The monomer–dimer gas on a three-dimensional net with coordination 3, 4 and 6

The infinite net has sites A, B, C and D in each cell (r₁,r₂,r₃). The bonds are A–B, A–D, A–D(0,0,−1), B–B(0,1,0), B–C(−1,0,0), C–D, C–D(0,1,0), D–D(0,0,1) and their translates, where a bare letter means cell 0. Dimers cover bonds, no two sharing a site, with activity z = 1/2. Bound the pressure p = lim (ln Z)/N per site.

Bounds are rounded outwards (lower ones down, upper ones up). Gaps and percentages come from the printed numbers.

By Heilmann–Lieb the matching polynomial's roots are real, with squares x ≤ 4(6 − 1) = 20. So p is the mean of g(x) = ½ ln(1 + (1/2)x), whose derivatives alternate in sign. By Godsil, ⟨xᵏ⟩ counts closed walks of length 2k on the tree of self-avoiding paths.

From A, the paths of 1, 2, … steps number 3, 13, 38, 116, 366, and the closed walks of 2, 4, … steps 3, 3² + 3 + 2×5 = 22, 3³ + 2×3×13 + 3² + 2×5² + 38 = 202, then 2052 and 22088.
From B, the paths of 1, 2, … steps number 4, 10, 34, 116, 358, and the closed walks of 2, 4, … steps 4, 4² + 2×2 + 2×3 = 26, 4³ + 2×4×10 + 2×2² + 2×3² + 34 = 204, then 1800 and 17294.
From C, the paths of 1, 2, … steps number 3, 13, 40, 116, 356, and the closed walks of 2, 4, … steps 3, 3² + 3 + 2×5 = 22, 3³ + 2×3×13 + 3² + 2×5² + 40 = 204, then 2102 and 22966.
From D, the paths of 1, 2, … steps number 6, 18, 54, 162, 482, and the closed walks of 2, 4, … steps 6, 6² + 4×2 + 2×5 = 54, 6³ + 2×6×18 + 4×2² + 2×5² + 54 = 552, then 6002 and 67698.
With one ring of 3 bonds per cell, the mean first departs from that on the tree of all non-reversing paths at k = 3: 292 − 6×1/4 = 581/2.

For k = 0, 1, …, the moments mₖ = ⟨xᵏ⟩ begin 1, 4, 31, 581/2, 2989, 65023/2, 733517/2, 8488369/2. The means of (20 − x)xᵏ begin 16, 49, 659/2, 2821, 54537/2, 566943/2.

A Gauss, Radau or Lobatto rule replaces the spectrum by a few weighted nodes with the same moments up to order K, fixing none, one or both ends of x's range as nodes. The others are the roots of a polynomial that is orthogonal under the weight which vanishes at those ends. The rule integrates a Hermite interpolant of g, whose remainder has one sign, so rules with a node at 0 give lower bounds and the others upper bounds.
K = 1: Lobatto gives (4/5) g(0) + (1/5) g(20), so p ≥ 0.239.
   Gauss gives g(4), so p ≤ 0.550.
K = 2: Radau gives (15/31) g(0) + (16/31) g(31/4), so p ≥ 0.408.
   Radau gives (256/271) g(49/16) + (15/271) g(20) ≈ 0.4387 + 0.0664, so p ≤ 0.506.
K = 3: Lobatto gives 0.43566 g(0) + 0.54889 g(659/98) + 0.015450 g(20) ≈ 0 + 0.4043 + 0.0185, so p ≥ 0.422.
   Gauss, from the roots of 10x² − 111x + 134, gives 0.6858 g(1.378) + 0.3142 g(9.722) ≈ 0.180 + 0.278, so p ≤ 0.458.
K = 4: Radau, from the roots of 268x² − 3934x + 11025, gives 0.32626 g(0) + 0.46929 g(3.772) + 0.20445 g(10.91) ≈ 0 + 0.2487 + 0.1906, so p ≥ 0.439.
   Radau, from the roots of 348x² − 3514x + 3595, gives 0.6411 g(1.155) + 0.35440 g(8.9425) + 0.004509 g(20) ≈ 0.1461 + 0.3012 + 0.0054, so p ≤ 0.453.
K = 5: Lobatto, from the roots of 10785x² − 147868x + 373429, gives 0.3057 g(0) + 0.45686 g(3.3382) + 0.23622 g(10.372) + 0.001238 g(20) ≈ 0 + 0.22426 + 0.21523 + 0.00148, so p ≥ 0.4409.
   Gauss, from the roots of 654x³ − 11732x² + 50568x − 28567, gives 0.50616 g(0.66319) + 0.34858 g(5.6801) + 0.14526 g(11.596) ≈ 0.0725 + 0.2345 + 0.1392, so p ≤ 0.4462.
K = 6: Radau, from the roots of 942711x³ − 20068572x² + 119239729x − 171068653, gives 0.24772 g(0) + 0.379878 g(2.1092) + 0.262685 g(7.1554) + 0.109713 g(12.024) ≈ 0 + 0.1368 + 0.1998 + 0.1068, so p ≥ 0.4434.
   Radau, from the roots of 4565979x³ − 77808408x² + 311646461x − 157089557, gives 0.48166 g(0.58718) + 0.350402 g(5.21215) + 0.16760 g(11.242) + 0.0003356 g(20) ≈ 0.06199 + 0.22472 + 0.15840 + 0.00040, so p ≤ 0.4456.

Gaps are relative to the last row's midpoint, p ≈ 0.444, and some odd K are skipped.
K | p ≥ | p ≤ | gap/p
6 | 0.4434 | 0.4456 | 0.50%
7 | 0.44366 | 0.44453 | 0.20%
8 | 0.44404 | 0.44442 | 0.086%
10 | 0.444158 | 0.444225 | 0.015%
12 | 0.444178 | 0.444191 | 0.0029%
14 | 0.4441820 | 0.4441845 | 0.00056%
These rules and 14 exact moments took 2 s. The Mayer series begins 1 − 31/16 + 581/96 − 2989/128 ≈ −18.24, with growing terms. Over a range of z, K = 8 gives:
z | p ≥ | p ≤
1/8 | 0.178698 | 0.178700
1/4 | 0.291359 | 0.291386
1/2 | 0.44404 | 0.44442
1 | 0.6347 | 0.6374
2 | 0.856 | 0.868
5 | 1.183 | 1.225

The covered share of the sites is ρ = ⟨zx/(1 + zx)⟩. Its derivatives in x alternate too, and the rules without the top node are Padé approximants. These are the first few.
ρ ≤ 4z/(1 + 4z) ≤ 0.6667
ρ ≥ 16z/(4 + 31z) ≥ 0.4102
ρ ≤ (40z + 134z²)/(10 + 111z + 134z²) ≤ 0.5405
ρ ≥ (1072z + 7428z²)/(268 + 3934z + 11025z²) ≥ 0.4794
ρ ≤ (2616z + 26654z² + 28567z³)/(654 + 11732z + 50568z² + 28567z³) ≤ 0.5078
K = 14 gives 0.498479 ≤ ρ ≤ 0.498506. The Bethe approximation, which ignores rings, gives p ≈ 0.44459, and that lies 0.091% of p above the upper bound.